Stacking of close-packed layers, with J₁, J₂, J₃, J₄, J₅ and K

An infinite stack of close-packed layers has each layer in position A, B or C, unlike the one below. Let σᵢ = +1 if the step to layer i is A→B, B→C or C→A, and −1 otherwise. The energy is the sum over i of w = −J₁σᵢ₋₁σᵢ − J₂σᵢ₋₂σᵢ − J₃σᵢ₋₃σᵢ − J₄σᵢ₋₄σᵢ − J₅σᵢ₋₅σᵢ − Kσᵢ₋₅σᵢ₋₃σᵢ₋₂σᵢ. Bound the least energy per layer, E₀, over all sequences, for (J₁, J₂, J₃, J₄, J₅, K) = (−3, −1, −3, −2, −2, −4), (1, −2, −1, −2, 1, −2) and (−5, −6, −1, −3, 4, 2).

Call a layer h if its two neighbours have the same position, and c otherwise. Then σ changes sign exactly at the h layers, so the letters fix every term. A sequence is a walk v → v′ on 16 states, the last four symbols, and w(x) is the cost of appending x. For any function u, u(v′) − u(v) telescopes, so E₀ ≥ min [w + u(v′) − u(v)] over all steps. Any cycle's mean cost is an upper bound, and the best u reaches the minimum mean cycle.

For (−3, −1, −3, −2, −2, −4), no step is cheaper than appending h to cccc, so E₀ ≥ −3 − 1 − 3 − 2 − 2 − 4 = −15. Let fₖ(v) = min [w + fₖ₋₁(v′)], with f₀ = 0, be the least cost of k steps from v.

v | w(c) | w(h) | f₁ | f₂ | f₃ | f₄ | f₅ | f₆ | f₇ | f₈ | f₉ | f₁₀ | f₁₁
cccc | 15 | −15 | −15 | −24 | −25 | −32 | −41 | −46 | −47 | −50 | −55 | −62 | −67
ccch | −9 | 9 | −9 | −10 | −17 | −26 | −31 | −32 | −35 | −40 | −47 | −52 | −53
cchc | 1 | −1 | −1 | −8 | −17 | −22 | −23 | −26 | −31 | −38 | −43 | −44 | −49
cchh | 5 | −5 | −5 | −10 | −11 | −14 | −19 | −22 | −23 | −32 | −37 | −44 | −45
chcc | −1 | 1 | −1 | −4 | −13 | −22 | −23 | −30 | −39 | −44 | −45 | −48 | −53
chch | 7 | −7 | −7 | −16 | −21 | −22 | −25 | −30 | −33 | −34 | −43 | −48 | −55
chhc | 1 | −1 | −1 | −10 | −13 | −18 | −23 | −24 | −31 | −32 | −39 | −48 | −53
chhh | 5 | −5 | −5 | −6 | −9 | −14 | −17 | −18 | −27 | −32 | −39 | −40 | −47
hccc | 3 | −3 | −3 | −12 | −21 | −22 | −29 | −38 | −43 | −44 | −47 | −52 | −59
hcch | 3 | −3 | −3 | −8 | −13 | −14 | −19 | −22 | −25 | −28 | −35 | −40 | −47
hchc | −3 | 3 | −3 | −4 | −13 | −18 | −25 | −26 | −33 | −42 | −47 | −48 | −51
hchh | 9 | −9 | −9 | −14 | −15 | −18 | −23 | −26 | −27 | −36 | −41 | −48 | −49
hhcc | 11 | −11 | −11 | −14 | −19 | −24 | −25 | −30 | −33 | −36 | −39 | −46 | −51
hhch | −5 | 5 | −5 | −8 | −9 | −18 | −23 | −30 | −31 | −38 | −47 | −52 | −53
hhhc | 5 | −5 | −5 | −10 | −13 | −14 | −23 | −28 | −35 | −36 | −43 | −52 | −57
hhhh | 1 | −1 | −1 | −4 | −9 | −12 | −13 | −22 | −27 | −34 | −35 | −42 | −51

Cutting the walk into free pieces of k steps gives E₀ ≥ min fₖ/k = −15, −12, −25/3, −8, −41/5, −23/3, −47/7, −25/4, −55/9, −31/5, −67/11. Karp's algorithm finds the cycle (cccchchhhhch) = 36R, which gives E₀ ≤ −14/3, leaving gaps of 53%, 37%, 19%, 17%, 18%, 15%, 10%, 8.1%, 7.3%, 7.8%, 7.2%. Gaps are relative to the full range of the energy per layer, from the minimum to the maximum mean cycle, 59/3. Take u = min [fₖ + (14/3)k] over k = 0 to 11. Then no excess Δ = w + u(v′) − u(v) + 14/3 is negative:

v | u | Δ(c) | Δ(h)
cccc | −18 | 59/3 | 0
ccch | −23/3 | 0 | 62/3
cchc | −10/3 | 7/3 | 0
cchh | −2/3 | 26/3 | 0
chcc | −20/3 | 0 | 37/3
chch | −7 | 41/3 | 0
chhc | −5/3 | 1 | 0
chhh | −1/3 | 13/3 | 0
hccc | −31/3 | 0 | 13/3
hcch | 0 | 13/3 | 1
hchc | −5 | 0 | 17/3
hchh | −14/3 | 50/3 | 0
hhcc | −19/3 | 35/3 | 0
hhch | −16/3 | 0 | 31/3
hhhc | −17/3 | 9 | 0
hhhh | 0 | 0 | 11/3

Δ vanishes along hhch → hchc → chcc → hccc → cccc → ccch → cchc → chch → hchh → chhh → hhhh → hhhc → hhch, which repeats (cccchchhhhch), the polytype 36R with layers ABCABCBABABACABCABACACACBCABCACBCBCB, so E₀ = (J₄ + 3K)/3 = −14/3. No other cycle ties. A cheapest fault, …(cccchchhhhch) cccchcccchchhhhch (cccchchhhhch)…, pays 7/3 on cchc → chcc. Now vary J₃ alone. As E₀ is concave, certificates at the crossings and limits (not shown) prove the whole table.

a ground state | E₀ | range
(h) = 2H | 2 + J₃ | J₃ ≤ −7
(cccch) = 10H | (J₃ − 18)/5 | −7 ≤ J₃ ≤ −16/3
(cccchchhhhch) = 36R | −14/3 | −16/3 ≤ J₃ ≤ 4/3
(cccchchhhch) = 22H | (−50 − J₃)/11 | 4/3 ≤ J₃ ≤ 9/4
(chchhh) = 6H | (−12 − J₃)/3 | 9/4 ≤ J₃ ≤ 15/2
(chchh) = 10H | (−10 − 3J₃)/5 | 15/2 ≤ J₃ ≤ 25/3
(chh) = 9R | (4 − 3J₃)/3 | J₃ ≥ 25/3

For (1, −2, −1, −2, 1, −2), no step is cheaper than appending c to ccch, so E₀ ≥ −1 − 2 − 1 − 2 + 1 − 2 = −7.

v | w(c) | w(h) | f₁ | f₂ | f₃ | f₄ | f₅ | f₆ | f₇ | f₈ | f₉
cccc | 5 | −5 | −5 | −12 | −13 | −14 | −19 | −22 | −23 | −30 | −31
ccch | −7 | 7 | −7 | −8 | −9 | −14 | −17 | −18 | −25 | −26 | −29
cchc | 1 | −1 | −1 | −2 | −7 | −10 | −11 | −18 | −19 | −22 | −25
cchh | −3 | 3 | −3 | −4 | −5 | −10 | −13 | −16 | −21 | −22 | −27
chcc | −1 | 1 | −1 | −4 | −11 | −12 | −13 | −18 | −21 | −22 | −29
chch | −1 | 1 | −1 | −6 | −7 | −10 | −17 | −18 | −21 | −24 | −27
chhc | −1 | 1 | −1 | −2 | −7 | −10 | −11 | −18 | −19 | −20 | −25
chhh | −1 | 1 | −1 | −6 | −11 | −14 | −19 | −20 | −25 | −30 | −31
hccc | 3 | −3 | −3 | −10 | −11 | −12 | −17 | −20 | −21 | −28 | −29
hcch | −5 | 5 | −5 | −6 | −7 | −12 | −15 | −16 | −23 | −24 | −27
hchc | −5 | 5 | −5 | −6 | −9 | −16 | −17 | −18 | −23 | −26 | −27
hchh | 3 | −3 | −3 | −4 | −9 | −14 | −17 | −22 | −23 | −28 | −33
hhcc | 1 | −1 | −1 | −6 | −9 | −10 | −13 | −16 | −19 | −24 | −27
hhch | −3 | 3 | −3 | −8 | −9 | −12 | −19 | −20 | −21 | −26 | −29
hhhc | 5 | −5 | −5 | −8 | −13 | −14 | −17 | −24 | −25 | −26 | −31
hhhh | −7 | 7 | −7 | −12 | −15 | −20 | −21 | −24 | −31 | −32 | −33

So E₀ ≥ min fₖ/k = −7, −6, −5, −5, −21/5, −4, −31/7, −4, −11/3. Karp's algorithm finds the cycle (ccchch) = 18R, which gives E₀ ≤ −3, leaving gaps of 40%, 30%, 20%, 20%, 12%, 10%, 14%, 10%, 6.7%. Gaps are relative to the full range, 10. Take u = min [fₖ + 3k] over k = 0 to 9. Then no excess Δ = w + u(v′) − u(v) + 3 is negative:

v | u | Δ(c) | Δ(h)
cccc | −6 | 8 | 0
ccch | −4 | 0 | 14
cchc | 0 | 2 | 0
cchh | 0 | 0 | 0
chcc | −2 | 0 | 4
chch | −2 | 0 | 0
chhc | 0 | 2 | 0
chhh | −6 | 2 | 0
hccc | −4 | 4 | 0
hcch | −2 | 0 | 10
hchc | −4 | 0 | 10
hchh | −6 | 12 | 0
hhcc | 0 | 0 | 0
hhch | −4 | 0 | 4
hhhc | −6 | 14 | 0
hhhh | −10 | 0 | 10

Δ vanishes along chch → hchc → chcc → hccc → ccch → cchc → chch, which repeats (ccchch), the polytype 18R with layers ABCABACABCACBCABCB, so E₀ = (J₂ + J₃ + J₄ + K − J₁ − J₅)/3 = −3. Other cycles, such as (ccchchhhhch) = 33R, have no excess either. In all, 12 steps on 11 states lie on such cycles. The largest eigenvalue of their adjacency matrix is the root 1.0878 of x¹¹ − x⁵ − 1, whose logarithm, 0.084, is the residual entropy per layer. Now vary J₅ alone.

a ground state | E₀ | range
(cccch) = 10H | (5J₅ − 14)/5 | J₅ ≤ −2/5
(ccch) = 8H | (J₅ − 6)/2 | −2/5 ≤ J₅ ≤ 6/17
(ccchchhhhch) = 33R | (−30 − 3J₅)/11 | 6/17 ≤ J₅ ≤ 1
(ccchch) = 18R | (−8 − J₅)/3 | 1 ≤ J₅ ≤ 11/5
(cchch) = 15R | (−6 − 5J₅)/5 | J₅ ≥ 11/5

For (−5, −6, −1, −3, 4, 2), no step is cheaper than appending h to hccc, so E₀ ≥ −5 − 6 − 1 − 3 − 4 − 2 = −21.

v | w(c) | w(h) | f₁ | f₂ | f₃ | f₄
cccc | 9 | −9 | −9 | −10 | −17 | −22
ccch | 1 | −1 | −1 | −8 | −13 | −18
cchc | 9 | −9 | −9 | −14 | −19 | −26
cchh | 1 | −1 | −1 | −10 | −17 | −24
chcc | 15 | −15 | −15 | −26 | −35 | −40
chch | −5 | 5 | −5 | −10 | −15 | −26
chhc | 11 | −11 | −11 | −18 | −23 | −24
chhh | −1 | 1 | −1 | −16 | −23 | −28
hccc | 21 | −21 | −21 | −22 | −29 | −34
hcch | −11 | 11 | −11 | −20 | −25 | −30
hchc | 5 | −5 | −5 | −10 | −21 | −30
hchh | 5 | −5 | −5 | −6 | −21 | −28
hhcc | 3 | −3 | −3 | −18 | −23 | −28
hhch | 7 | −7 | −7 | −12 | −13 | −28
hhhc | 15 | −15 | −15 | −22 | −27 | −28
hhhh | −5 | 5 | −5 | −20 | −27 | −32

So E₀ ≥ min fₖ/k = −21, −13, −35/3, −10. Karp's algorithm finds the cycle (chhh) = 8H, which gives E₀ ≤ −7, leaving gaps of 88%, 38%, 29%, 19%. Gaps are relative to the full range, 16. Take u = min [fₖ + 7k] over k = 0 to 4. Then no excess Δ = w + u(v′) − u(v) + 7 is negative:

v | u | Δ(c) | Δ(h)
cccc | −2 | 16 | 0
ccch | 0 | 6 | 6
cchc | −2 | 4 | 0
cchh | 0 | 4 | 4
chcc | −14 | 22 | 0
chch | 0 | 0 | 12
chhc | −4 | 18 | 0
chhh | −2 | 0 | 4
hccc | −14 | 40 | 0
hcch | −6 | 0 | 24
hchc | −2 | 0 | 4
hchh | 0 | 8 | 0
hhcc | −4 | 0 | 2
hhch | 0 | 12 | 0
hhhc | −8 | 26 | 0
hhhh | −6 | 0 | 12

Δ vanishes along chhh → hhhc → hhch → hchh → chhh, which repeats (chhh), the polytype 8H with layers ABCBCBAB, so E₀ = (J₁ − J₃ + 2J₄ − J₅)/2 = −7. The only other such cycle, (cchch) = 15R, shares no state with it, so there is no residual entropy. Now vary K alone.

a ground state | E₀ | range
(cccchchhhhch) = 36R | K − 1 | K ≤ −16
(chhhh) = 15R | (3K − 37)/5 | −16 ≤ K ≤ 2/3
(chhh) = 8H | −7 | 2/3 ≤ K ≤ 2
(cchch) = 15R | (−33 − K)/5 | 2 ≤ K ≤ 11/3
(cch) = 6H | (−11 − 3K)/3 | K ≥ 11/3